Staging in an intercalation compound, with V₄, V₅, V₆, V₇, V₈ and μ

Each gallery of an infinite layered host is empty or full, n = 0 or 1, and full galleries must be at least 4 apart. The energy is the sum over i of w = V₄nᵢ₋₄nᵢ + V₅nᵢ₋₅nᵢ + V₆nᵢ₋₆nᵢ + V₇nᵢ₋₇nᵢ + V₈nᵢ₋₈nᵢ − μnᵢ. Bound the least energy per gallery, E₀, over all sequences, for (V₄, V₅, V₆, V₇, V₈, μ) = (−2, −1, −2, 1, 2, 3), (−2, 6, 3, 5, 7, 2) and (−4, −4, 1, 2, 2, 1).

A sequence is a walk v → v′ on 19 states, the last eight symbols, and w(x) is the cost of appending x, with × if that is forbidden. For any function u, u(v′) − u(v) telescopes, so E₀ ≥ min [w + u(v′) − u(v)] over all steps. Any cycle's mean cost is an upper bound, and the best u reaches the minimum mean cycle.

For (−2, −1, −2, 1, 2, 3), no step is cheaper than appending 1 to 00001000, so E₀ ≥ −2 − 3 = −5. Howard's policy iteration chooses one step p from each state, at first the cheapest. It keeps the best cycle, reroutes the states that miss it, and solves u(v) = w − (cycle mean) + u(v′) along p. The next round takes the steps of least w + u(v′). The table gives each round's p, after rerouting, and its u.

v | w(0) | w(1) | p₁ | u₁ | p₂ | u₂ | p₃ | u₃
00000000 | 0 | −3 | 1 | −17/4 | 1 | −1/2 | 1 | 0
00000001 | 0 | × | 0 | −2 | 0 | 5/3 | 0 | 2
00000010 | 0 | × | 0 | −11/4 | 0 | 5/6 | 0 | 1
00000100 | 0 | × | 0 | −7/2 | 0 | 0 | 0 | 0
00001000 | 0 | −5 | 1 | −17/4 | 0 | −5/6 | 1 | −1
00010000 | 0 | −4 | 1 | −21/4 | 0 | −5/3 | 0 | −1
00010001 | 0 | × | 0 | 0 | 0 | 5/3 | 0 | 3
00100000 | 0 | −5 | 1 | −25/4 | 1 | −5/2 | 1 | −2
00100001 | 0 | × | 0 | −2 | 0 | 5/3 | 0 | 2
00100010 | 0 | × | 0 | −3/4 | 0 | 5/6 | 0 | 2
01000000 | 0 | −2 | 1 | −13/4 | 1 | 1/2 | 1 | 1
01000001 | 0 | × | 0 | −2 | 0 | 5/3 | 0 | 2
01000010 | 0 | × | 0 | −11/4 | 0 | 5/6 | 0 | 1
01000100 | 0 | × | 0 | −3/2 | 0 | 0 | 0 | 1
10000000 | 0 | −1 | 1 | −9/4 | 0 | 1/3 | 0 | 1
10000001 | 0 | × | 0 | −2 | 0 | 5/3 | 0 | 2
10000010 | 0 | × | 0 | −11/4 | 0 | 5/6 | 0 | 1
10000100 | 0 | × | 0 | −7/2 | 0 | 0 | 0 | 0
10001000 | 0 | −3 | 1 | −9/4 | 0 | −5/6 | 0 | 0

Gaps are relative to the full range of the energy per gallery, from the minimum to the maximum mean cycle, 1.
Round 1: repeating (0001) gives E₀ ≤ −3/4. The worst step, 10001000 → 00010000, gives E₀ ≥ −21/4 + 9/4 = −3, a gap of 225%.
Round 2: repeating (000100) gives E₀ ≤ −5/6. The worst step, 00001000 → 00010001, gives E₀ ≥ −5 + 5/3 + 5/6 = −5/2, a gap of 167%.
Round 3: repeating (0100000100) gives E₀ ≤ −1. Take u = u₃. Then no excess Δ = w + u(v′) − u(v) + 1 is negative:

v | u | Δ(0) | Δ(1)
00000000 | 0 | 1 | 0
00000001 | 2 | 0 | ×
00000010 | 1 | 0 | ×
00000100 | 0 | 0 | ×
00001000 | −1 | 1 | 0
00010000 | −1 | 0 | 0
00010001 | 3 | 0 | ×
00100000 | −2 | 4 | 0
00100001 | 2 | 0 | ×
00100010 | 2 | 0 | ×
01000000 | 1 | 1 | 0
01000001 | 2 | 0 | ×
01000010 | 1 | 0 | ×
01000100 | 1 | 0 | ×
10000000 | 1 | 0 | 1
10000001 | 2 | 0 | ×
10000010 | 1 | 0 | ×
10000100 | 0 | 0 | ×
10001000 | 0 | 0 | 1

Δ vanishes along 00010001 → 00100010 → 01000100 → 10001000 → 00010000 → 00100001 → 01000010 → 10000100 → 00001000 → 00010001, which repeats (000010001), with spacings 5 and 4, so E₀ = (V₄ + V₅ − 2μ)/9 = −1. Other cycles, such as (0000010001), have no excess either. In all, 14 steps on 13 states lie on such cycles. The largest eigenvalue of their adjacency matrix is the root 1.0758 of x¹⁰ − x − 1, whose logarithm, 0.073, is the residual entropy per gallery. Now vary μ alone. As E₀ is concave, certificates at the crossings and limits (not shown) prove the whole table.

a ground state | E₀ | range
(0) | 0 | μ ≤ −2
(0000010001) | (−2 − μ)/5 | −2 ≤ μ ≤ 3
(000010001) | (−3 − 2μ)/9 | 3 ≤ μ ≤ 12
(0001) | −μ/4 | μ ≥ 12

For (−2, 6, 3, 5, 7, 2), no step is cheaper than appending 1 to 00001000, so E₀ ≥ −2 − 2 = −4.

v | w(0) | w(1) | p₁ | u₁
00000000 | 0 | −2 | 1 | 0
00000001 | 0 | × | 0 | 20/13
00000010 | 0 | × | 0 | 14/13
00000100 | 0 | × | 0 | 8/13
00001000 | 0 | −4 | 1 | 2/13
00010000 | 0 | 4 | 0 | 24/13
00010001 | 0 | × | 0 | 48/13
00100000 | 0 | 1 | 0 | 18/13
00100001 | 0 | × | 0 | 20/13
00100010 | 0 | × | 0 | 42/13
01000000 | 0 | 3 | 0 | 12/13
01000001 | 0 | × | 0 | 20/13
01000010 | 0 | × | 0 | 14/13
01000100 | 0 | × | 0 | 36/13
10000000 | 0 | 5 | 0 | 6/13
10000001 | 0 | × | 0 | 20/13
10000010 | 0 | × | 0 | 14/13
10000100 | 0 | × | 0 | 8/13
10001000 | 0 | 3 | 0 | 30/13

Round 1: repeating (1000100000000) gives E₀ ≤ −6/13. Take u = u₁. Then no excess Δ = w + u(v′) − u(v) + 6/13 is negative:

v | u | Δ(0) | Δ(1)
00000000 | 0 | 6/13 | 0
00000001 | 20/13 | 0 | ×
00000010 | 14/13 | 0 | ×
00000100 | 8/13 | 0 | ×
00001000 | 2/13 | 28/13 | 0
00010000 | 24/13 | 0 | 54/13
00010001 | 48/13 | 0 | ×
00100000 | 18/13 | 0 | 21/13
00100001 | 20/13 | 0 | ×
00100010 | 42/13 | 0 | ×
01000000 | 12/13 | 0 | 53/13
01000001 | 20/13 | 0 | ×
01000010 | 14/13 | 0 | ×
01000100 | 36/13 | 0 | ×
10000000 | 6/13 | 0 | 85/13
10000001 | 20/13 | 0 | ×
10000010 | 14/13 | 0 | ×
10000100 | 8/13 | 0 | ×
10001000 | 30/13 | 0 | 63/13

Δ vanishes along 00010001 → 00100010 → 01000100 → 10001000 → 00010000 → 00100000 → 01000000 → 10000000 → 00000000 → 00000001 → 00000010 → 00000100 → 00001000 → 00010001, which repeats (0000000010001), with spacings 9 and 4, so E₀ = (V₄ − 2μ)/13 = −6/13. No other cycle ties. A cheapest fault, …(0000000010001) 00000000010001 (0000000010001)…, pays 6/13 on 00000000 → 00000000. Now vary μ alone.

a ground state | E₀ | range
(0) | 0 | μ ≤ −1
(0000000010001) | (−2 − 2μ)/13 | −1 ≤ μ ≤ 11/2
(0000010001) | (1 − 2μ)/10 | 11/2 ≤ μ ≤ 31/2
(000010001) | (4 − 2μ)/9 | 31/2 ≤ μ ≤ 29
(0001) | (5 − μ)/4 | μ ≥ 29

For (−4, −4, 1, 2, 2, 1), no step is cheaper than appending 1 to 00001000, so E₀ ≥ −4 − 1 = −5.

v | w(0) | w(1) | p₁ | u₁ | p₂ | u₂ | p₃ | u₃ | p₄ | u₄
00000000 | 0 | −1 | 1 | −9/4 | 1 | 3 | 1 | 31/9 | 1 | 31/9
00000001 | 0 | × | 0 | −2 | 0 | 3 | 0 | 10/3 | 0 | 10/3
00000010 | 0 | × | 0 | −11/4 | 0 | 2 | 0 | 20/9 | 0 | 20/9
00000100 | 0 | × | 0 | −7/2 | 0 | 1 | 0 | 10/9 | 0 | 10/9
00001000 | 0 | −5 | 1 | −17/4 | 0 | 0 | 1 | 0 | 1 | 0
00010000 | 0 | −5 | 1 | −25/4 | 1 | −1 | 1 | −5/9 | 1 | −5/9
00010001 | 0 | × | 0 | 0 | 0 | 3 | 0 | 35/9 | 0 | 35/9
00100000 | 0 | 0 | 0 | 0 | 1 | 4 | 1 | 40/9 | 1 | 40/9
00100001 | 0 | × | 0 | −2 | 0 | 3 | 0 | 10/3 | 0 | 10/3
00100010 | 0 | × | 0 | −3/4 | 0 | 2 | 0 | 25/9 | 0 | 25/9
01000000 | 0 | 1 | 0 | −3/4 | 0 | 5 | 0 | 17/3 | 1 | 49/9
01000001 | 0 | × | 0 | −2 | 0 | 3 | 0 | 10/3 | 0 | 10/3
01000010 | 0 | × | 0 | −11/4 | 0 | 2 | 0 | 20/9 | 0 | 20/9
01000100 | 0 | × | 0 | −3/2 | 0 | 1 | 0 | 5/3 | 0 | 5/3
10000000 | 0 | 1 | 0 | −3/2 | 0 | 4 | 0 | 41/9 | 0 | 41/9
10000001 | 0 | × | 0 | −2 | 0 | 3 | 0 | 10/3 | 0 | 10/3
10000010 | 0 | × | 0 | −11/4 | 0 | 2 | 0 | 20/9 | 0 | 20/9
10000100 | 0 | × | 0 | −7/2 | 0 | 1 | 0 | 10/9 | 0 | 10/9
10001000 | 0 | −3 | 1 | −9/4 | 0 | 0 | 0 | 5/9 | 0 | 5/9

Gaps are relative to the full range, 79/63.
Round 1: repeating (0001) gives E₀ ≤ −3/4. The worst step, 10001000 → 00010000, gives E₀ ≥ −25/4 + 9/4 = −4, a gap of 259%.
Round 2: repeating (01000) gives E₀ ≤ −1. The worst step, 00001000 → 00010001, gives E₀ ≥ −5 + 3 = −2, a gap of 80%.
Round 3: repeating (100001000) gives E₀ ≤ −10/9. The worst step, 01000000 → 10000001, gives E₀ ≥ 1 + 10/3 − 17/3 = −4/3, a gap of 18%.
Round 4: repeating (100001000) gives E₀ ≤ −10/9. Take u = u₄. Then no excess Δ = w + u(v′) − u(v) + 10/9 is negative:

v | u | Δ(0) | Δ(1)
00000000 | 31/9 | 10/9 | 0
00000001 | 10/3 | 0 | ×
00000010 | 20/9 | 0 | ×
00000100 | 10/9 | 0 | ×
00001000 | 0 | 5/9 | 0
00010000 | −5/9 | 55/9 | 0
00010001 | 35/9 | 0 | ×
00100000 | 40/9 | 19/9 | 0
00100001 | 10/3 | 0 | ×
00100010 | 25/9 | 0 | ×
01000000 | 49/9 | 2/9 | 0
01000001 | 10/3 | 0 | ×
01000010 | 20/9 | 0 | ×
01000100 | 5/3 | 0 | ×
10000000 | 41/9 | 0 | 8/9
10000001 | 10/3 | 0 | ×
10000010 | 20/9 | 0 | ×
10000100 | 10/9 | 0 | ×
10001000 | 5/9 | 0 | 13/9

Δ vanishes along 00010001 → 00100010 → 01000100 → 10001000 → 00010000 → 00100001 → 01000010 → 10000100 → 00001000 → 00010001, which repeats (000010001), with spacings 5 and 4, so E₀ = (V₄ + V₅ − 2μ)/9 = −10/9. No other cycle ties. A cheapest fault, …(000010001) 00001000010001 (000010001)…, pays 5/9 on 00001000 → 00010000. Now vary μ alone.

a ground state | E₀ | range
(0) | 0 | μ ≤ −4
(000010001) | (−8 − 2μ)/9 | −4 ≤ μ ≤ 14
(0001) | (−2 − μ)/4 | μ ≥ 14